The saturation field of the spin-(1, 2) Heisenberg chain with biquadratic exchange

Each cell n ∈ ℤ has spins aₙ and bₙ of lengths 1 and 2 (ħ = 1), and

H = H₀ − h Sᶻ_total, with H₀ = Σₙ [aₙ·bₙ + bₙ·aₙ₊₁ − 0.2 [(aₙ·bₙ)² + (bₙ·aₙ₊₁)²]].

Bracket h_sat, the least h at which the polarized state is a ground state.

Bounds and percentage ranges are rounded outwards (lower ends down, upper ends up). Excesses come from the printed numbers.

The polarized state has ⟨H₀⟩ = 2 × 2 − 2 × 0.2 × 4 = 2.4 per cell. A magnon (one spin lowered by a step) of momentum k costs an eigenvalue of h + T, where the Hermitian matrix T has

T_aa = −3.2, T_bb = −1.6, T_ab = 0.8√2 (1 + e^(−ik)).

With u = cos k, det(h + T) = h² − 4.8h − 2.56u + 2.56. This is h(h − 4.8) at k = 0 and (h − 3.2)(h − 1.6) at k = π. Over all k, the largest root in h occurs at k = 0. Below it a magnon lowers the energy, so h_sat ≥ h₁ = 4.8, where det(h + T) = −2.56(u − 1).

N magnons that change H₀ by E prove h_sat ≥ −E/N. A site named twice is lowered twice. On Bloch sums of the magnon pairs a₁a₁, a₁b₁, b₁b₁ and b₁a₂ with momentum 0, H₀ changes by [[−8.8, 1.4√2, −0.4√6, 1.4√2], [1.4√2, −4.6, √3, 0], [−0.4√6, √3, −3.6, √3], [1.4√2, 0, √3, −4.6]], with lowest level at most −10.7743, so h_sat ≥ 5.3871, above h₁. Each row below limits the span from the first magnon to the last, in sites ordered a₁, b₁, a₂, …, which cramps the larger N.

N | greatest span | states | momentum | mean span | h_sat ≥ | above h₁?
2 | 48 | 98 | 0 | 0.4 | 5.5257 | yes
3 | 24 | 649 | 0 | 4.4 | 5.3063 | yes
4 | 12 | 885 | 0 | 6.9 | 5.5028 | yes
5 | 8 | 872 | 0 | 5.8 | 5.3285 | yes
6 | 6 | 662 | 0 | 4.6 | 5.1938 | yes

The two magnons favour a₁a₁ (58%), a₁b₁ (13%) and b₁a₂ (13%), with the rest spread over other configurations.

From above, H is the sum of the translates of

K = a₁·b₁ + b₁·a₂ − (1/5) [(a₁·b₁)² + (b₁·a₂)²] − h[(1/2) (aᶻ₁ + aᶻ₂) + bᶻ₁],

whose polarized state lies below all its states with 1, 2, 3 and 4 magnons beyond h ≈ 4.800, 5.7262, 5.348 and 5.107 respectively (no larger number needs more than the highest of these), so h_sat ≤ 5.727. Longer runs of sites, and added terms that cancel between translates, give these upper bounds:

best cluster tried of each length | equal shares | best terms added | excess over 5.5257 | time
a₁b₁a₂ | 5.727 | 5.727 | 3.6% | 0.08 s
a₁…b₂ | 8.052 | 5.625 | 1.8% | 0.2 s
a₁…a₃ | 7.523 | 5.567 | 0.75% | 0.7 s

So 5.5257 ≤ h_sat ≤ 5.567, which exceeds h₁ by 15.1 to 16.0%. The lower bound comes from the row with N = 2 and greatest span 48, and the upper from the row a₁…a₃, by separate certificates that are not printed.

With coupling g on (aₙ·bₙ)² + (bₙ·aₙ₊₁)², and 2, 3 and 4 magnons kept within spans of only 32, 16 and 10 sites, which can understate or hide their binding:

g | h₁ | reached at | from 2 to 4 magnons | best upper bound on a₁…a₃
−0.1 | 5.4 | k = 0 | 5.4145 (N = 2) | 5.4488
−0.3 | 4.2 | k = 0 | 5.8385 (N = 2) | 5.8550
−0.4 | 3.6 | k = 0 | 6.1921 (N = 2) | 6.1990
−0.6 | 2.4 | k = 0 | 6.9418 (N = 2) | 6.9430
−0.8 | 1.2 | k = 0 | 7.7154 (N = 2) | 7.7155